Weighted clusters for a compass-type model on the bond-decorated kagome lattice

Spins 1/2 with Pauli matrices σ = (X, Y, Z) sit on the infinite kagome lattice with an extra site on every bond. Its 2D cell has nine sites (A1 to A3, B1 to B6), and B2(−1,1) is B2 shifted by (−1,1) cells. Each cell's twelve bonds are equivalent, with K = 1: x-bonds A1–B1, A1–B5, A2–B2(−1,1), A2–B4, A3–B3, A3–B6; y-bonds A1–B2, A1–B3, A2–B1, A2–B6(−1,0), A3–B4, A3–B5(0,1).
H = Σ K σᵞᵢσᵞⱼ counts each bond once. Here γ is the bond's own axis. Bound the ground-state energy per site, e.

Bounds are rounded outwards (lower ones down, upper ones up). Gaps and percentages come from the printed numbers.

Let k be the mean of ⟨σᵞσᵞ⟩ over the bonds. Then e = (4/3)k. A symmetry that permutes the bonds' axes permutes X, Y and Z with them, by a rotation that includes time reversal if the permutation is odd. A site's half of its bonds splits by axis into anticommuting sums, with norms (1, 1) at A1 and (0.5, 0.5) at B1. Their squares add, so e ≥ −(1/3)√(1² + 1²) − (2/3)√(0.5² + 0.5²) ≥ −0.9429.

Any state bounds e from above. These repeat a unit along the given cell vectors, perhaps with commuting or disjoint gates on top, so that interval arithmetic can evaluate them on the infinite lattice.
optimized unit | repeated by | e ≤
nine unentangled spins | (1,0) (0,1) | −0.6666
nine spins with 12 commuting gates exp(−iθSᶻSᶻ), one a bond, in local axes | (1,0) (0,1) | −0.7813
one 16-site and one 11-site cluster | (1,1) (1,−2) | −0.7732
one 16-site and one 11-site cluster joined by six 4-site gates | (1,1) (1,−2) | −0.7898

For Anderson's cluster bound, spread one cell's total coupling, 12 for k, over the matching terms in a cluster, to make an operator W. Averaged over its symmetry copies, ⟨W⟩ = 9e in the ground state, so e ≥ λ/9 for its lowest eigenvalue λ. The weights can be tuned, and other terms added with weights that cancel over equivalent places, since neither changes that average. These are six of 50 clusters tried with tuned weights, each the best trade-off of bound and simplicity in its size range, except II, picked as a weaker contrast:
I, B1 with its two neighbours and two further sites: B1, A1, A2, B3, B4
II, A1 with its four neighbours: A1, B1, B2, B3, B5
III, A1 with its four neighbours and two further sites: A1, B1, B2, B3, B5, A2, A2(1,−1)
IV, A1 with its four neighbours and four further sites: A1, B1, B2, B3, B5, A2, A3, A3(0,−1), A2(1,−1)
V, A1 with its four neighbours and six further sites: A1, B1, B2, B3, B5, A2, A3, A3(0,−1), A2(1,−1), B4, B6(0,−1)
VI, a hexagon with its six neighbours: A1, B1, A2, B4, A3, B3, B2, B5, B6, B5(0,1), B6(−1,0), B2(−1,1)

The table has certified lower bounds on e, with the number of free weights in brackets. The gap is from a row's best bound to the best trial state's energy, relative to that energy's magnitude, 0.7898.
cluster | sites | bonds | equal weights | tuned weights | added pair terms | added four-site terms | gap | seconds
I | 5 | 4 | −0.9107 | −0.8889 (1) | −0.8889 (7) | −0.8889 (17) | 13% | 0.1
II | 5 | 4 | −0.9429 | none free | none free | none free | 19% | <0.1
III | 7 | 6 | −0.8882 | −0.8568 (2) | −0.8568 (11) | −0.8532 (35) | 8.0% | 0.4
IV | 9 | 8 | −0.8921 | −0.8414 (1) | −0.8414 (7) | not run | 6.5% | 0.3
V | 11 | 12 | −0.8376 | −0.8276 (2) | −0.8276 (15) | not run | 4.8% | 0.9
VI | 12 | 12 | −0.8398 | −0.8239 (1) | −0.8239 (6) | not run | 4.3% | 4
On VI, tuned weights close 32% of the gap from −0.8398 and added pair terms none.

Number the sites of VI from 1 to 12. Each row's terms share its weight evenly.
for | terms | equal weight | mean in a ground state of that W | tuned weight
k | 1–2, 1–6, 2–3, 3–4, 4–5, 5–6 | 6 | −0.584 | 8.8
k | 1–7, 1–8, 3–11, 3–12, 5–9, 5–10 | 6 | −0.676 | 3.2
Equal weights let k be −0.676 on 1–7 but −0.584 on the equivalent 1–2. Tuning gives these two terms the weights 0.53 and 1.5, and both means become −0.618 in a mixture of the tuned W's lowest states. With these rounded weights, interval Cholesky factorization proves W ≥ −7.4147, so e ≥ −0.8239.

So −0.8239 ≤ e ≤ −0.7898, which is 0.1232 to 0.1573 below the unentangled state's −0.6666. Diagonalizing 9 sites with periods (1,0) (0,1) gives an uncertified −0.8315, which the lower bound rules out for the infinite lattice.